Extending a lower bound as orbitals are added: the π electrons of dinitrogen tetroxide with its N4–O6 bond stretched to 1.35 Å

Dinitrogen tetroxide (N₂O₄, SMILES O=[N+]([O-])[N+](=O)[O-], with its heavy atoms numbered from the left), with its N4–O6 bond stretched from 1.18 to 1.35 Å. Bond lengths in Å: O1–N2, N2–O3, N4–O5 1.18. We keep 8 electrons in 6 localized RHF/6-31G orbitals, and freeze the other 38. Filled in the mean field: 1 = π(N4–O5), 2 = π(O1–N2), 3 = π(N2–O3), 4 = π(N4–O6). Empty: 5 = π*(O5–N4–O6), 6 = π*(O1–N2–O3).

Let a_p and b_p remove an up and a down electron from orbital p, and E_pq = a_p†a_q + b_p†b_q. Then H = Σ h_pq E_pq + ½ Σ (pq|rs) (E_pq E_rs − δ_qr E_ps) is defined by these rounded integrals, with h_pq = h_qp and (pq|rs) = (qp|rs) = (rs|pq). Any others are set to zero. That can drop small repulsion integrals. With that and the rounding, this H is only a model of the active space. Energies are in millihartree.
h11 = −2715, h22 = −2723, h33 = −2706, h44 = −2530, h55 = −2423, h66 = −2453, h12 = −23, h13 = −23, h14 = −145, h15 = 143, h16 = 6, h23 = −198, h24 = −13, h26 = 121, h34 = −8, h35 = −1, h36 = 118, h45 = 79, h46 = 2, h56 = −10
(11|11) = 593, (11|22) = 192, (11|33) = 213, (11|44) = 309, (11|55) = 529, (11|66) = 215, (22|22) = 611, (22|33) = 337, (22|44) = 200, (22|55) = 207, (22|66) = 500, (33|33) = 616, (33|44) = 171, (33|55) = 210, (33|66) = 491, (44|44) = 632, (44|55) = 419, (44|66) = 195, (55|55) = 551, (55|66) = 223, (66|66) = 552
(14|14) = 28, (15|15) = 167, (23|23) = 34, (26|26) = 150, (36|36) = 146, (45|45) = 116
(11|12) = −4, (11|13) = −5, (11|14) = −10, (11|15) = 63, (11|16) = 15, (11|23) = 14, (11|24) = 4, (11|25) = −11, (11|26) = −26, (11|34) = 3, (11|35) = −9, (11|36) = −11, (11|45) = −109, (11|46) = 3, (22|13) = 5, (22|14) = 13, (22|15) = −28, (22|16) = −10, (22|24) = −6, (22|25) = 15, (22|26) = 97, (22|35) = 5, (22|36) = −104, (22|45) = −7, (22|46) = −7, (22|56) = −3, (33|12) = 4, (33|14) = 8, (33|15) = −12, (33|16) = −10, (33|23) = 3, (33|25) = 6, (33|26) = −100, (33|34) = −3, (33|35) = 11, (33|36) = 106, (33|45) = −22, (33|46) = −6, (33|56) = −4, (44|14) = 7, (44|15) = −70, (44|16) = 5, (44|23) = 10, (44|24) = −3, (44|25) = −6, (44|26) = −5, (44|35) = −4, (44|36) = −23, (44|45) = 134, (44|46) = 11, (55|14) = 18, (55|15) = −29, (55|16) = 13, (55|23) = 15, (55|24) = 3, (55|25) = −10, (55|26) = −23, (55|35) = −8, (55|36) = −19, (55|45) = −60, (55|46) = 6, (55|56) = −5, (66|12) = 3, (66|13) = 3, (66|14) = 13, (66|15) = −25, (66|16) = −11, (66|23) = 28, (66|25) = 12, (66|26) = −40, (66|35) = 10, (66|36) = −42, (66|45) = −18, (66|46) = −7, (66|56) = −7
(12|15) = −6, (12|26) = −5, (13|15) = −6, (13|36) = −5, (14|15) = −64, (14|36) = −5, (14|45) = −14, (14|56) = −3, (15|23) = −4, (15|36) = 11, (15|45) = −11, (15|46) = −4, (15|56) = 7, (16|45) = −4, (23|26) = −52, (23|36) = −44, (23|45) = −3, (23|56) = −4, (24|26) = −5, (24|45) = −4, (25|36) = −5, (26|35) = −4, (26|36) = −10, (26|45) = 10, (26|56) = 6, (34|36) = −3, (36|56) = 5, (45|46) = 3, (45|56) = 3

We have numbered the empty orbitals roughly in order of falling occupation, from a preliminary diagonalization of the whole active space. We begin with orbitals 1 to 5, dropping every term of H that has another, and then bring back orbital 6. H, E₀, the operators and the sums over orbitals always refer to the orbitals kept so far.

E₀ is the lowest energy of this finite-basis H for 8 electrons with total spin 0. ⟨H⟩ is linear in the moments γ_pq = ⟨E_pq⟩ and Γ(pq|rs) = ⟨E_pq E_rs⟩ − δ_qr γ_ps, the spin-free one- and two-electron reduced density matrices (RDMs). As H is real, we can take the state to be real, with γ_pq = γ_qp and Γ(pq|rs) = Γ(rs|pq) = Γ(qp|sr). Minimizing ⟨H⟩ over all values of the moments that meet a chosen set of necessary conditions is a semidefinite program, and gives a lower bound (the variational 2-RDM method, or bootstrap).

Our operators are the excitations E_pq, the triplet excitations M_pq = √6 b_p†a_q, the singlet pairs S_pq = b_q a_p + b_p a_q, the triplet pairs T_pq = √6 a_q a_p, the hole pairs S† and T†, and c_p = √2 a_p and c†. The square roots only clear fractions. Averaging a state over all directions of its spin leaves γ and Γ unchanged, so we always do so, for trial states too. Then γ and Γ determine the averages of our operators' products. Normal ordering gives
⟨E_pq†E_rs⟩ = δ_pr γ_qs + Γ(qp|rs)
⟨M_pq†M_rs⟩ = 3δ_pr γ_qs − Γ(qp|rs) − 2Γ(qs|rp)
⟨S_pq†S_rs⟩ = Γ(pr|qs) + Γ(ps|qr)
⟨T_pq†T_rs⟩ = Γ(pr|qs) − Γ(ps|qr)
For holes, add 2δ_pq w_rs + 2δ_rs w_pq − δ_ps w_rq − δ_rq w_ps to each Γ(pq|rs), where w = δ − γ.

The N-representability conditions that we impose are:
- Sum rules, two for the number of electrons and one for the total spin: Σ γ_pp = 8, Σ_r Γ(pq|rr) = 7γ_pq and Σ_r Γ(pr|rq) = −2γ_pq.
- Box bounds: 0 ≤ γ_pp ≤ 2, 0 ≤ Γ(pp|qq) ≤ 4, and any other γ is within ±1 and Γ within ±2.
- ⟨A†A⟩ ≥ 0 for each single operator A above.
- The square O†O has ⟨O†O⟩ ≥ 0 for every real combination O of the operators in a chosen basis, so that their moment matrix ⟨A†B⟩ is positive semidefinite. It has a block for each type of operator, and the constant 1 counts as type E. Complete blocks give the P (S, T), Q (S†, T†) and G (E, M) conditions. With only two holes, as at the start, Q alone would already be exact.

This H is small enough to diagonalize, so we do that first. To make a trial state, we take the main kets of the exact lowest state, and optimize and round their amplitudes. This trial state, which we don't normalize, gives an upper bound. In its kets, pq creates the singlet pair a_p†b_q† + a_q†b_p†, and pp creates a_p†b_p†.
ψ = 50|11 22 33 44⟩ − 10|22 33 44 55⟩ − 6|11 22 33 55⟩ − 2|14 22 33 55⟩ − 2|15 22 33 44⟩
Its energy is U ≈ −13379.308, and its correlation energy, counted from its first ket, is 47. The orbitals hold 1.92, 2.00, 2.00, 1.97 and 0.11 electrons. By the gap we mean U minus the lower bound, and by a gain or loss a rise or fall of the lower bound. We also solve with complete blocks beforehand, and use that bound and E₀ to judge our progress and decide when to stop.

We start with the operators that come nearest to annihilating ψ, those whose ⟨A†A⟩ in ψ is under 0.7 times its average over all states with this number and spin:
Block E: all but the constant, E11, E22, E33, E44, E51, E52, E53 and E54
Block M: all but M51, M52, M53 and M54
Block S: S15, S25, S35, S45, S55
Block S†: all but S55†
Block T: T15, T25, T35, T45
Block c: c5
Block c†: all but c5†
The bound is then −13950.

At each step we look for single operators or small groups that would rule out the current minimizer, and shortlist them, mainly by cheap estimates that use ψ. We try each candidate by solving again, and keep the one that raises the bound most per operator. Those that we show or work through are picked afterwards: the winner, and a sample that favours large gains and violations. Choices are made before rounding, and ties or very near ties are broken arbitrarily. Gains, losses and computed bounds follow from the rounded gaps, so a very small gain or loss shows as zero. Moments, matrix entries, weights and other diagnostics are each rounded from unrounded values, so they can disagree in the last digits, or show as zero when small. Numbers are computed in floating point unless they are called proved. Proved bounds are rounded outwards, and the windows between them come from the printed numbers, as do percentages. By the minimizer we mean the optimal moments, taken near their analytic centre if they aren't unique.

The dual solution is a certificate: it writes ⟨H⟩ as the bound plus nonnegative terms, such as weighted squares. A term's slack is its value in ψ, so the slacks add up to the gap and show where the bound, or ψ, falls short. In a tight certificate, an operator's square can therefore have a large weight only if the operator nearly annihilates ψ. A certificate's split into squares isn't unique, so squares that we quote in different places can come from different splits.

Step 1. The gap is 571. We try 34 candidates, and show 12.
Terms with most slack, taking at most one from each block: 167(2 + Γ(15|15)) has 271; 116(2 + Γ(45|45)) has 206.
(a) The minimizer has Γ(22|25) = −1 (0.00 in ψ; coefficient 30 in ⟨H⟩, counting every term with this moment), Γ(22|22) = 2, Γ(22|55) = 0 and Γ(25|52) = 0. For O = S25 + 0.4 S22,
⟨O†O⟩ = [Γ(22|55) + Γ(25|52)] + 0.32Γ(22|22) + 1.6Γ(22|25) = 0.00 + 0.64 − 1.60 = −0.96, against 0.75 in ψ.
Adding S22 gains 6.
(b) The minimizer has Γ(15|45) = 2 (0.08 in ψ; coefficient −22 in ⟨H⟩) and Γ(15|15) = −2 (−0.38 in ψ; coefficient 167 in ⟨H⟩). For A = S11†, B = S14† and C = S55†,
⟨A†A⟩ = 4 − 4γ11 + 2Γ(11|11) = 0
⟨A†B⟩ = −2γ14 + 2Γ(11|14) = 0, ⟨B†B⟩ = 2 − γ11 − γ44 + Γ(11|44) + Γ(14|41) = 0
⟨A†C⟩ = 2Γ(15|15) = −4, ⟨B†C⟩ = 2Γ(15|45) = 4, ⟨C†C⟩ = 4 − 4γ55 + 2Γ(55|55) = 4
So O = A − B + C has ⟨O†O⟩ = −12, against 2.2 in ψ.
Adding S55† would constrain Γ(15|15), Γ(45|45), Γ(15|45) and γ25, whose box-bound terms have slack 271 + 206 + 42 + 1 = 520. It gains 570.
(c) The minimizer has Γ(15|45) = 2 (0.08 in ψ; coefficient −22 in ⟨H⟩) and Γ(15|15) = −2 (−0.38 in ψ; coefficient 167 in ⟨H⟩). For A = M15, B = M45 and C = M51,
⟨A†A⟩ = 3γ55 − 2Γ(11|55) − Γ(15|51) = 0
⟨A†B⟩ = −2Γ(14|55) − Γ(15|54) = 0, ⟨B†B⟩ = 3γ55 − 2Γ(44|55) − Γ(45|54) = 0
⟨A†C⟩ = −3Γ(15|15) = 6, ⟨B†C⟩ = −3Γ(15|45) = −6, ⟨C†C⟩ = 3γ11 − 2Γ(11|55) − Γ(15|51) = 6
So O = A − B − C has ⟨O†O⟩ = −18, against 3.4 in ψ.
Adding M51 would constrain Γ(15|15), Γ(15|45) and Γ(11|25), whose box-bound terms have slack 271 + 42 + 1 = 314. It gains 349.
Gains from other candidates: E51 → 321; E53 → 8; M54 → 263; S11 → 284; S23 → 6; S34 → 2; T12 → 6; T23 → 6; c2 and c4 → 8.
We keep S55†, which puts a singlet pair into π*(O5–N4–O6). To see why S11† and S55† go together, note that S11†|22 33 44 55⟩ = S55†|11 22 33 44⟩. These kets have amplitudes −10 and 50 in ψ, so they cancel in S11† + 0.2 S55†. Its square averages to 0 in ψ, against 0.15 for S11† alone. The new certificate has S55† in the square of S11† + 0.69 S44† + 0.29 S55† − 0.13 S14† + …, with weight 144, and its cross terms with S55† supply all of the coefficient 167 of Γ(15|15) in ⟨H⟩.

With 1 operator added, the gap is 0.999. We stop here, and accept this gap against the 0.999 that complete blocks would leave. We try removing each operator in turn, and drop 40 that add little. We keep these, with a gap of 1.004:
Block M: all but M12, M13, M22, M23, M41, M42, M43, M51, M52, M53 and M54
Block S†: all but S23† and S24†

The sum-of-squares certificate for the conditions that we chose, rounded to rational numbers and verified in exact arithmetic, proves E₀ ≥ −13380.313.

With the trial state, we have proved −13380.313 ≤ E₀ ≤ −13379.307, a window of 1.006, or 2.1% of ψ's correlation energy. Our earlier diagonalization gave E₀ ≈ −13380.306, so the lower bound is off by 0.007 and the upper by 0.999.

Now bring back orbital 6, π*(O1–N2–O3). That can lower E₀, so the last lower bound need not hold.

As before, we first diagonalize H, solve with complete blocks, and make a trial state:
ψ = 100|11 22 33 44⟩ − 19|22 33 44 55⟩ − 16|11 33 44 66⟩ − 15|11 22 44 66⟩ − 13|11 22 33 55⟩ − 5|11 23 44 66⟩ − 5|14 22 33 55⟩ − 3|11 22 33 45⟩ − 3|11 22 36 44⟩ − 3|11 26 33 44⟩ − 3|15 22 33 44⟩ + 3|22 44 55 66⟩ + 3|33 44 55 66⟩ + 2|11 22 55 66⟩ + 2|11 33 55 66⟩ − |11 23 44 56⟩ − |11 26 33 45⟩ − |14 22 33 56⟩ + |23 44 55 66⟩
Its energy is U ≈ −13427.228, and its correlation energy, counted from its first ket, is 95. The orbitals hold 1.93, 1.95, 1.95, 1.96, 0.11 and 0.10 electrons.

With the basis that we have, the bound is −18391.

No operator in the basis acts on the new orbital yet. So for as long as box bounds account for over 30% of the gap, we try whole classes of operators that do, and keep the class that gains most per operator if it closes at least a fifth of the gap. The gap is 4964.
Slack in each block or other part of the certificate, leaving out any that rounds to zero: box bounds 4714, single operators 137, M 28, S† 85.
Terms with most slack: 246(2 + Γ(33|36)) has 478; 229(2 + Γ(22|26)) has 445.
The off-diagonal moments that lower the minimizer's energy most, relative to ψ, are Γ(22|36) = 2 (−0.09 in ψ; coefficient −208 in ⟨H⟩), Γ(26|33) = 2 (−0.09 in ψ; coefficient −200 in ⟨H⟩), Γ(33|36) = −2 (−0.06 in ψ; coefficient 212 in ⟨H⟩) and Γ(11|45) = 1.65 (−0.09 in ψ; coefficient −218 in ⟨H⟩).
add | gain
E16, E26, E36, E46, E56 | 46
E16, E26, E36, E46, E56, E61, E62, E63, E64, E65, E66 | 821
E61, E62, E63, E64, E65 | 15
M16, M26, M36, M46, M56 | 1565
M16, M26, M36, M46, M56, M61, M62, M63, M64, M65, M66 | 3906
M61, M62, M63, M64, M65 | 2141
S16, S26, S36, S46, S56, S66 | 395
S16†, S26†, S36†, S46†, S56†, S66† | 2939
T16, T26, T36, T46, T56 | 17
T16†, T26†, T36†, T46†, T56† | 81
We keep S16†, S26†, S36†, S46†, S56† and S66†.

The gap is 2025.
Terms with most slack: 129(2 − Γ(26|33)) has 269; 88(2 − Γ(23|36)) has 172.
Off the diagonal, the energy is lowered most by Γ(22|36) = 2 (−0.09 in ψ; coefficient −208 in ⟨H⟩), Γ(26|33) = 2 (−0.09 in ψ; coefficient −200 in ⟨H⟩) and Γ(11|45) = 1.45 (−0.09 in ψ; coefficient −218 in ⟨H⟩).
add | gain
E16, E26, E36, E46, E56 | 37
E16, E26, E36, E46, E56, E61, E62, E63, E64, E65, E66 | 271
E61, E62, E63, E64, E65 | 22
M16, M26, M36, M46, M56 | 858
M16, M26, M36, M46, M56, M61, M62, M63, M64, M65, M66 | 1624
M61, M62, M63, M64, M65 | 1308
S16, S26, S36, S46, S56, S66 | 327
T16, T26, T36, T46, T56 | 25
T16†, T26†, T36†, T46†, T56† | 65
We keep M61, M62, M63, M64 and M65.

In tables, O combines the new operators, and perhaps some already in the basis, so that its square has a negative average at the minimizer.

Steps 1 to 9, showing only what we keep:
step | gap | add | O | ⟨O†O⟩ | in ψ | gain
1 | 717 | S23† | S23† − 0.8 S66† | −5.5 | 2.1 | 186
2 | 531 | M26 | M24 + M26 | −3.9 | 0.32 | 64
3 | 467 | S24† | S24† + 0.7 S12† − 0.7 S45† | −1.8 | <0.01 | 77
4 | 390 | T14†, T45† | T14† + T45† | −5.2 | <0.01 | 67
5 | 323 | M23 | M23 + M26 | −2.4 | 0.29 | 45
6 | 277.7 | T15† | T15† + T45† | −3.7 | <0.01 | 45.8
7 | 231.9 | M36 | M36 + 0.7 M11 + 0.6 M15 | −1.4 | 0.26 | 27.5
8 | 204.4 | M22 | M22 − M36 − 0.6 M15 − 0.5 M11 | −1.1 | 0.28 | 14.9
9 | 189.5 | M56 | M56 + 0.8 M14 | −2.9 | 0.43 | 15.2

Step 10. The gap is 174.3. We try 28 candidates, and show 6.
Slack by part: single operators 1, M 116, S† 57.
Terms with most slack: the square of S22† + 0.98 S33† + 0.73 S66† + 0.16 S36† + … with weight 51 has 36; the square of M33 − 0.75 M22 + 0.64 M11 − 0.61 M45 + … with weight 7.6 has 34.
Off the diagonal, the energy is lowered most by Γ(26|33) = 0.74 (−0.09 in ψ; coefficient −200 in ⟨H⟩), Γ(22|36) = 0.63 (−0.09 in ψ; coefficient −208 in ⟨H⟩), γ23 = 0.18 (0.03 in ψ; coefficient −396 in ⟨H⟩) and Γ(15|51) = −0.38 (−0.04 in ψ; coefficient 167 in ⟨H⟩).
add | O | ⟨O†O⟩ | in ψ | gain
E26, E33, E44 | E26 + 0.8 E44 − 0.7 E33 | −2.3 | 0.16 | 39.4
M42, M46 | M46 − 0.7 M42 | −1.6 | 0.06 | 40.2
M54 | M26 − 0.5 M33 + 0.5 M44 + 0.4 M54 | −0.29 | 1.1 | 7.1
T13†, T16† | T13† + 0.8 T16† | −2.5 | 0.14 | 27.6
T24†, T46† | T24† − 0.8 T46† | −3.0 | 0.07 | 43.5
T34† | T45† + 0.6 T34† | −0.090 | 0.0013 | 0.5
We keep T24† and T46†.

Step 11. The gap is 130.8. We try 27 candidates, and show 8.
add | O | ⟨O†O⟩ | in ψ | gain
M13, M16 | M16 − 0.7 M13 | −1.1 | 0.12 | 14.8
M16 | M16 − 0.4 M14 | −0.23 | 0.046 | 3.7
M43 | M56 + 0.4 M22 − 0.4 M36 − 0.3 M26 + 0.3 M33 + 0.3 M43 | −0.051 | 0.31 | 0.9
M51 | M36 − 0.8 M22 − 0.8 M56 + 0.3 M51 | −0.29 | 0.86 | 2.6
T13† | T13† − 0.8 T46† | −1.7 | 0.08 | 3.1
T13†, T16†, T56† | T13† + 0.6 T16† + 0.4 T56† | −2.2 | 1.0 | 35.7
T16† | T14† + 0.7 T16† | −0.87 | 0.10 | 8.4
T56† | T24† − 0.5 T56† | −0.75 | 1.3 | 8.5
We keep T13†, T16† and T56†.

Step 12. The gap is 95.1. We try 24 candidates, and show 10.
Terms with most slack: the square of M65 − 0.31 M31 − 0.2 M35 − 0.19 M15 + … with weight 43 has 19; the square of S22† + 0.99 S33† + 0.57 S66† + 0.21 S36† + … with weight 61 has 18.
(a) The minimizer has γ66 = 0.49 (0.10 in ψ) and Γ(11|22) = 3.11 (3.75 in ψ). For A = T12†, B = T46† and C = T16†,
⟨A†A⟩ = 6 − 3γ11 − 3γ22 + Γ(11|22) − Γ(12|21) = 0.08
⟨A†B⟩ = Γ(14|26) − Γ(16|24) = −0.70, ⟨B†B⟩ = 6 − 3γ44 − 3γ66 + Γ(44|66) − Γ(46|64) = 0.44
⟨A†C⟩ = −3γ26 + Γ(11|26) − Γ(12|61) = −0.31, ⟨B†C⟩ = −3γ14 + Γ(14|66) − Γ(16|64) = −0.37, ⟨C†C⟩ = 6 − 3γ11 − 3γ66 + Γ(11|66) − Γ(16|61) = 0.34
So O = A + 0.8B + 0.6C has ⟨O†O⟩ = −1.4, against 0.07 in ψ.
Adding T12† gains 3.1.
(b) The minimizer has Γ(55|66) = 0.73 (0.01 in ψ) and Γ(22|55) = 0.89 (0.22 in ψ). For A = E55, B = E66, C = E22 and D = E44,
⟨A†A⟩ = γ55 + Γ(55|55) = 0.52
⟨A†B⟩ = Γ(55|66) = 0.73, ⟨B†B⟩ = γ66 + Γ(66|66) = 0.49
⟨A†C⟩ = Γ(22|55) = 0.89, ⟨B†C⟩ = Γ(22|66) = 0.50, ⟨C†C⟩ = γ22 + Γ(22|22) = 3.39
⟨A†D⟩ = Γ(44|55) = 0.51, ⟨B†D⟩ = Γ(44|66) = 0.87, ⟨C†D⟩ = Γ(22|44) = 3.14, ⟨D†D⟩ = γ44 + Γ(44|44) = 3.29
So O = A − B − 0.6C + 0.6D has ⟨O†O⟩ = −1.2, against 0.26 in ψ.
Adding E22, E44, E55 and E66 gains 34.3.
Gains from other candidates: E33, E44, E55 and E66 → 30.8; E55 and E66 → 8.1; M41 → 3.1; M46 → 2.3; M51 → 1.0; S22 and S66 → 5.4; T23† and T36† → 15.7; T35† → 2.6.
We keep E22, E44, E55 and E66. Note that E22|11 22 33 44⟩ = E44|11 22 33 44⟩. So this ket of ψ is annihilated by E22 − E44. Its square averages to 0.17 in ψ, against 3.9 for E22 alone. The new certificate has E44 in the square of E66 − 0.92 E55 + 0.63 E22 − 0.61 E44, with weight 61.

Step 13. The gap is 60.8. We try 29 candidates, and show 7.
Slack by part: E 14, M 19, S† 20, T† 8.
Terms with most slack: the square of E66 − 0.92 E55 + 0.63 E22 − 0.61 E44 with weight 61 has 14; the square of S11† + 0.56 S44† + 0.45 S55† − 0.21 S45† + … with weight 91 has 11; the square of M65 − 0.44 M31 − 0.39 M15 − 0.29 M24 + … with weight 19 has 9.
Off the diagonal, the energy is lowered most by Γ(11|45) = 0.04 (−0.09 in ψ; coefficient −218 in ⟨H⟩), γ23 = 0.10 (0.03 in ψ; coefficient −396 in ⟨H⟩) and Γ(26|62) = −0.23 (−0.05 in ψ; coefficient 150 in ⟨H⟩).
add | O | ⟨O†O⟩ | in ψ | gain
E11 | E55 − E66 + 0.7 E11 − 0.6 E22 | −0.24 | 0.22 | 6.0
E11, E33 | E55 − E66 + 0.7 E11 − 0.7 E33 | −0.61 | 0.19 | 22.2
E45 | E45 − 0.8 E55 + 0.8 E66 | −0.088 | 0.29 | 2.3
M13, M46 | M46 − 0.8 M56 + 0.6 M13 | −0.53 | 0.28 | 2.6
T12† | T12† + T14† | −0.34 | 0.005 | 1.6
T25† | T25† + 0.9 T13† − 0.7 T46† | −0.38 | 0.24 | 2.5
T25†, T34†, T35† | T34† + 0.8 T16† + 0.4 T25† − 0.4 T35† | −0.78 | 0.21 | 6.9
We keep E11 and E33. The sum E22 + E33 + E66 counts the electrons in π(O1–N2), π(N2–O3) and π*(O1–N2–O3) together, and that number fluctuates much less than its parts: its variance is 0.00071 in ψ, against 0.089 for E33 alone. The new certificate has E33 in the square of E66 − 0.99 E55 + 0.61 E22 + 0.5 E33 + …, with weight 68.

Step 14. The gap is 38.6. We try 32 candidates, and show 7.
Terms with most slack: the square of M65 + 0.52 M44 − 0.49 M15 − 0.45 M31 + … with weight 16 has 8; the square of T24† − 0.97 T13† − 0.22 T56† − 0.19 T46† + … with weight 22 has 6; the square of E66 − 0.99 E55 + 0.61 E22 − 0.55 E11 + … with weight 68 has 6.
Off the diagonal, the energy is lowered most by Γ(11|45) = 0.02 (−0.09 in ψ; coefficient −218 in ⟨H⟩), Γ(15|51) = −0.15 (−0.04 in ψ; coefficient 167 in ⟨H⟩) and γ23 = 0.07 (0.03 in ψ; coefficient −396 in ⟨H⟩).
add | O | ⟨O†O⟩ | in ψ | gain
E24 | E24 + 0.8 E55 − 0.8 E66 + 0.5 E11 − 0.5 E33 | −0.12 | 0.18 | 0.7
E45 | E45 + 0.7 E66 − 0.6 E55 | −0.11 | 0.21 | 3.8
M51 | M15 + 0.7 M56 − 0.5 M55 − 0.2 M51 | −0.15 | 0.15 | 1.6
M54 | M45 + 0.5 M55 − 0.3 M32 − 0.2 M54 | −0.044 | 0.077 | 1.9
T23† | T23† − 0.8 T16† | −0.34 | 0.14 | 0.4
T34† | T34† + 0.9 T13† + 0.2 T56† | −0.27 | 0.22 | 1.6
T35† | T35† − 0.9 T13† − 0.7 T16† | −0.57 | 0.25 | 3.2
We keep E45, which moves an electron from π*(O5–N4–O6) to π(N4–O6). Since E45 puts an electron into the nearly full π(N4–O6), it nearly annihilates ψ, and its square averages to only 0.040 there. The new certificate has E45 in the square of E55 − 0.95 E66 − 0.62 E22 − 0.27 E45 + …, with weight 68, and its cross terms with E45 supply −36 of the coefficient −120 of Γ(45|55) in ⟨H⟩.

Step 15. The gap is 34.8. We try 34 candidates, and show 7.
(a) The minimizer has Γ(26|54) = −0.10 (0.01 in ψ; coefficient 20 in ⟨H⟩), Γ(26|45) = −0.33 (−0.04 in ψ; coefficient 20 in ⟨H⟩), Γ(45|54) = −0.16 (−0.07 in ψ; coefficient 116 in ⟨H⟩), γ22 = 1.90, γ55 = 0.21, γ66 = 0.18, Γ(26|26) = −0.34 and Γ(26|62) = −0.12. For O = E26 + E45 + 0.3 E62,
⟨O†O⟩ = [γ66 + Γ(26|62)] + [γ55 + Γ(45|54)] + 0.09[γ22 + Γ(26|62)] + 2Γ(26|54) + 0.6Γ(26|26) + 0.6Γ(26|45) = 0.06 + 0.05 + 0.16 − 0.20 − 0.20 − 0.20 = −0.33, against 0.093 in ψ.
Adding E26 and E62 gains 6.0, and separately they gain 1.2 and 0.7.
(b) The minimizer has Γ(55|66) = 0.21 (0.01 in ψ) and Γ(16|55) = −0.06 (0.00 in ψ; coefficient 26 in ⟨H⟩). For A = E16, B = E45, C = E55 and D = E66,
⟨A†A⟩ = γ66 + Γ(16|61) = 0.060
⟨A†B⟩ = Γ(16|54) = −0.025, ⟨B†B⟩ = γ55 + Γ(45|54) = 0.055
⟨A†C⟩ = Γ(16|55) = −0.062, ⟨B†C⟩ = Γ(45|55) = 0.021, ⟨C†C⟩ = γ55 + Γ(55|55) = 0.289
⟨A†D⟩ = Γ(16|66) = 0.013, ⟨B†D⟩ = Γ(45|66) = 0.065, ⟨C†D⟩ = Γ(55|66) = 0.206, ⟨D†D⟩ = γ66 + Γ(66|66) = 0.265
So O = A + 0.9B + 0.7C − 0.7D has ⟨O†O⟩ = −0.031, against 0.23 in ψ.
Adding E16 gains 0.5.
Gains from other candidates: E15, E36 and E51 → 8.5; M13 → 0.4; M51 → 1.0; T25† → 2.9; T35† → 2.5.
We keep E26 and E62. Note that E26|11 33 44 66⟩ = E62|11 22 33 44⟩. These kets have amplitudes −16 and 100 in ψ, so they cancel in E26 + 0.16 E62. Its square averages to 0.0093 in ψ, against 0.057 for E26 alone. The new certificate has E62 in the square of E26 + 0.41 E45 + 0.22 E62 + 0.16 E44 + …, with weight 65, and its cross terms with E62 supply 28 of the coefficient 150 of Γ(26|26) in ⟨H⟩.

Step 16. The gap is 28.82. We try 30 candidates, and show 7.
Slack by part: E 5.8, M 12.3, S† 6.2, T† 4.5.
Off the diagonal, the energy is lowered most by γ23 = 0.053 (0.027 in ψ; coefficient −396 in ⟨H⟩), Γ(15|36) = −0.45 (0.00 in ψ; coefficient 22 in ⟨H⟩), Γ(15|51) = −0.09 (−0.04 in ψ; coefficient 167 in ⟨H⟩) and Γ(26|62) = −0.10 (−0.05 in ψ; coefficient 150 in ⟨H⟩).
add | O | ⟨O†O⟩ | in ψ | gain
E15, E36, E51 | E36 + 0.9 E15 + 0.4 E51 | −0.38 | 0.16 | 7.56
E15, E36, E51, E63 | E15 + E36 + 0.4 E51 + 0.4 E63 | −0.78 | 0.23 | 11.72
E36 | E45 + 0.6 E36 − 0.4 E26 − 0.3 E66 + 0.06 E11 | −0.019 | 0.081 | 0.45
E54 | E45 + 0.7 E26 + 0.2 E54 + 0.2 E62 | −0.067 | 0.034 | 2.84
S11, S14, S44, S55 | S55 + 0.2 S11 − 0.1 S14 + 0.1 S44 | −0.10 | 0.012 | 2.41
T23† | T23† − 0.8 T16† | −0.57 | 0.14 | 0.22
T35† | T35† − 0.8 T13† − 0.7 T16† | −0.34 | 0.25 | 1.88
We keep E15, E36, E51 and E63. Note that E36|11 22 44 66⟩ = E63|11 22 33 44⟩. These kets have amplitudes −15 and 100 in ψ, so they cancel in E36 + 0.15 E63. Its square averages to 0.0085 in ψ, against 0.050 for E36 alone. The new certificate has E63 in the square of E36 − 0.69 E26 + 0.45 E15 + 0.21 E63 + …, with weight 54, and its cross terms with E63 supply 10 of the coefficient 22 of Γ(15|36) in ⟨H⟩.

With 39 operators added, the gap is 17.10. We stop here to keep the program small. We try removing each operator in turn, and drop M61, which adds little. The gap is then 17.27.

The sum-of-squares certificate for the conditions that we chose, rounded to rational numbers and verified in exact arithmetic, proves E₀ ≥ −13444.50. These are some of its main squares:
weight | operator | slack
175 | S44† + 0.4 S45† + 0.17 S55† − 0.05 S15† + … | 1.2
130 | S11† − 0.27 S45† + 0.23 S55† + 0.2 S15† + … | 0.6
109 | E15 + 0.23 E45 + 0.2 E51 + 0.14 E33 + … | 0.6
78 | E55 − 0.86 E66 + 0.79 E11 − 0.72 E22 + … | 2.9
42 | M26 − 0.45 M22 + 0.36 M23 + 0.3 M36 + … | 0.6
Note that S44†|11 22 33 55⟩ = S55†|11 22 33 44⟩. These kets have amplitudes −13 and 100 in ψ, so they cancel in S44† + 0.13 S55†. Its square averages to 0.00052 in ψ, against 0.063 for S44† alone.

With the trial state, we have proved −13444.50 ≤ E₀ ≤ −13427.22, a window of 17.28, or 18% of ψ's correlation energy. Our earlier diagonalization gave E₀ ≈ −13428.76, so the lower bound is off by 15.74 and the upper by 1.54.

Here is a summary, with the gaps that complete blocks would leave, alone and with the T1 and T2 conditions (⟨O†O + OO†⟩ ≥ 0 for every cubic O):
orbitals | operators kept | gap | with P, Q and G | with T1 and T2 too
5 | 27 | 1.004 | 0.999 | 0.999
6 | 65 | 17.27 | 3.37 | 1.560